Charge transfer with five strictly correlated electrons on 7 sites of a simple cubic lattice

A finite lattice model has five electrons, at most two per site. The sites are A (0,0,0), B (1,0,0), C (0,1,0), D (6,0,0), E (6,1,0), F (5,0,1), G (6,0,1). The Coulomb pair energy 60/r is rounded to w = 60, 42, 35, 15, 12, 12, 12, 10, 10, 10 at squared distances r² = 1, 2, 3, 17, 25, 26, 27, 36, 37, 38. A pair on one site has w = 90. For 0 ≤ x ≤ 1 the mean occupations are ρ = A 1.3 − x, B 0.6, C 0.25 + x, D 0.9, E x, F 1.25 − x, G 0.7. A plan is a mixture of configurations (lists of occupied sites) with these means, and V(x) is the least mean repulsion of any plan.

The pair energies are
   A  B  C  D  E  F  G
A 90 60 60 10 10 12 10
B    90 42 12 12 15 12
C       90 10 10 12 10
D          90 60 42 60
E             90 35 42
F                90 60
G                   90

Lower bounds. For a potential u on the sites, let c be the least of repulsion minus summed u over the 266 configurations. Averaging over a plan gives V(x) ≥ c + Σ u_i ρ_i(x), a line of slope u_C + u_E − u_A − u_F. Each u below is optimal at the stated x, and a configuration that attains c is in brackets.
1. At x = 0, u = (55, 32, 25, 25, 0, 59, 43) has c = 332 − 253 = 79 (AADFF) and Σuρ = 223.3 − 89x, so V ≥ 302.3 − 89x.
2. At x = 1, u = (19, 7, 49, 39, 21, 0, 21) has c = 261 − 128 = 133 (ACDEF) and Σuρ = 90.95 + 51x, so V ≥ 223.95 + 51x.
3. Lines 1 and 2 cross at x ≈ 0.56, where u = (18, 7, 0, 27, 2, 7, 27) has c = 286 − 79 = 207 (ABCDG) and Σuρ = 79.55 − 23x, so V ≥ 286.55 − 23x.
4. Lines 1 and 3 cross at x ≈ 0.24, where u = (37, 14, 7, 25, 0, 41, 25) has c = 291 − 140 = 151 (AADEF) and Σuρ = 149.5 − 71x, so V ≥ 300.5 − 71x.
5. Lines 2 and 3 cross at x ≈ 0.85, where u = (16, 5, 28, 25, 0, 5, 25) has c = 286 − 99 = 187 (ABCDG) and Σuρ = 77.05 + 7x, so V ≥ 264.05 + 7x.
6. Lines 3 and 4 cross at x ≈ 0.29, where u = (37, 14, 7, 25, 0, 14, 25) has c = 291 − 113 = 178 (AADEF) and Σuρ = 115.75 − 44x, so V ≥ 293.75 − 44x.
7. Lines 2 and 5 cross at x ≈ 0.91, where u = (12, 0, 42, 32, 14, 11, 32) has c = 261 − 111 = 150 (ACDEF) and Σuρ = 91.05 + 33x, so V ≥ 241.05 + 33x.
8. Lines 3 and 6 cross at x ≈ 0.34, where u = (25, 14, 7, 25, 0, 14, 25) has c = 275 − 85 = 190 (ABCDF) and Σuρ = 100.15 − 32x, so V ≥ 290.15 − 32x.
9. Lines 5 and 7 cross at x ≈ 0.88, where u = (19, 7, 31, 21, 3, 0, 21) has c = 286 − 99 = 187 (ABCDG) and Σuρ = 70.25 + 15x, so V ≥ 257.25 + 15x.

Upper bounds. At both ends, and wherever the highest line changes, a plan attains it:
x = 0: 0.45 ABDFG + 0.25 AADFF + 0.1 ABCFG + 0.1 ACDFG + 0.05 AADFG + 0.05 ABCDF costs 0.45·293 + 0.25·332 + 0.1·293 + 0.1·286 + 0.05·316 + 0.05·275 = 302.3.
Lines 1 and 4, x = 1.8/18 = 0.1: 0.45 ABDFG + 0.15 AADFF + 0.15 ABCDF + 0.15 ACDFG + 0.05 AAEFG + 0.05 ACEFG costs 0.45·293 + 0.15·332 + 0.15·275 + 0.15·286 + 0.05·291 + 0.05·261 = 293.4.
Lines 4 and 6, x = 6.75/27 = 0.25: 0.45 ABDFG + 0.15 ABCDF + 0.15 ACDFG + 0.1 ACDEF + 0.1 ACEFG + 0.05 AADEF costs 0.45·293 + 0.15·275 + 0.15·286 + 0.1·261 + 0.1·261 + 0.05·291 = 282.75.
Lines 6 and 8, x = 3.6/12 = 0.3: 0.45 ABDFG + 0.2 ACDEF + 0.1 ABCDF + 0.1 ACDFG + 0.1 ACEFG + 0.05 ABCDG costs 0.45·293 + 0.2·261 + 0.1·275 + 0.1·286 + 0.1·261 + 0.05·286 = 280.55.
Lines 8 and 3, x = 3.6/9 = 0.4: 0.35 ABDFG + 0.3 ACDEF + 0.15 ABCDG + 0.1 ACDFG + 0.1 BCEFG costs 0.35·293 + 0.3·261 + 0.15·286 + 0.1·286 + 0.1·250 = 277.35.
Lines 3 and 5, x = 22.5/30 = 0.75: 0.35 BCDEG + 0.3 ACDEF + 0.15 ABCDG + 0.1 ACDFG + 0.1 BCEFG costs 0.35·270 + 0.3·261 + 0.15·286 + 0.1·286 + 0.1·250 = 269.3.
Lines 5 and 9, x = 6.8/8 = 0.85: 0.45 BCDEG + 0.3 ACDEF + 0.1 ACEFG + 0.1 BCCDG + 0.05 ABCDG costs 0.45·270 + 0.3·261 + 0.1·261 + 0.1·298 + 0.05·286 = 270.
Lines 9 and 7, x = 16.2/18 = 0.9: 0.45 BCDEG + 0.3 ACDEF + 0.1 BCCDG + 0.05 ACDEG + 0.05 ACEFG + 0.05 BCCEG costs 0.45·270 + 0.3·261 + 0.1·298 + 0.05·282 + 0.05·261 + 0.05·280 = 270.75.
Lines 7 and 2, x = 17.1/18 = 0.95: 0.45 BCDEG + 0.3 ACDEF + 0.1 BCCEG + 0.05 ACDEG + 0.05 BCCDG + 0.05 CCDEG costs 0.45·270 + 0.3·261 + 0.1·280 + 0.05·282 + 0.05·298 + 0.05·312 = 272.4.
x = 1: 0.45 BCDEG + 0.25 ACDEF + 0.1 BCCEG + 0.1 CCDEG + 0.05 ACDEG + 0.05 BCCDE costs 0.45·270 + 0.25·261 + 0.1·280 + 0.1·312 + 0.05·282 + 0.05·298 = 274.95.
Mixing neighbouring plans attains it in between, so V is exact throughout. Its greatest sag below its end-to-end chord is 14.01, and relative to that the largest gap was 151% with 2 lines, 21% with 3 or 4, 7.8% with 5, 5.0% with 6, 3.7% with 7 and 2.0% with 8.

At a kink two potentials are optimal, so their difference stops a combination of counts n from fluctuating:
x | slope | in every optimal plan
0.1 | −89 → −71 | n(DE) = 1
0.25 | −71 → −44 | n(F) = 1
0.3 | −44 → −32 | n(A) = 1
0.4 | −32 → −23 | n(DEG) = 2
0.75 | −23 → 7 | n(C) = 1
0.85 | 7 → 15 | 8n(F) + 7n(DG) + n(B) = 15, and also n(BF) = 1
0.9 | 15 → 33 | n(AB) = 1
0.95 | 33 → 51 | n(FG) = 1
For any bias b between −23 and 7, V(x) − bx is least at x = 0.75.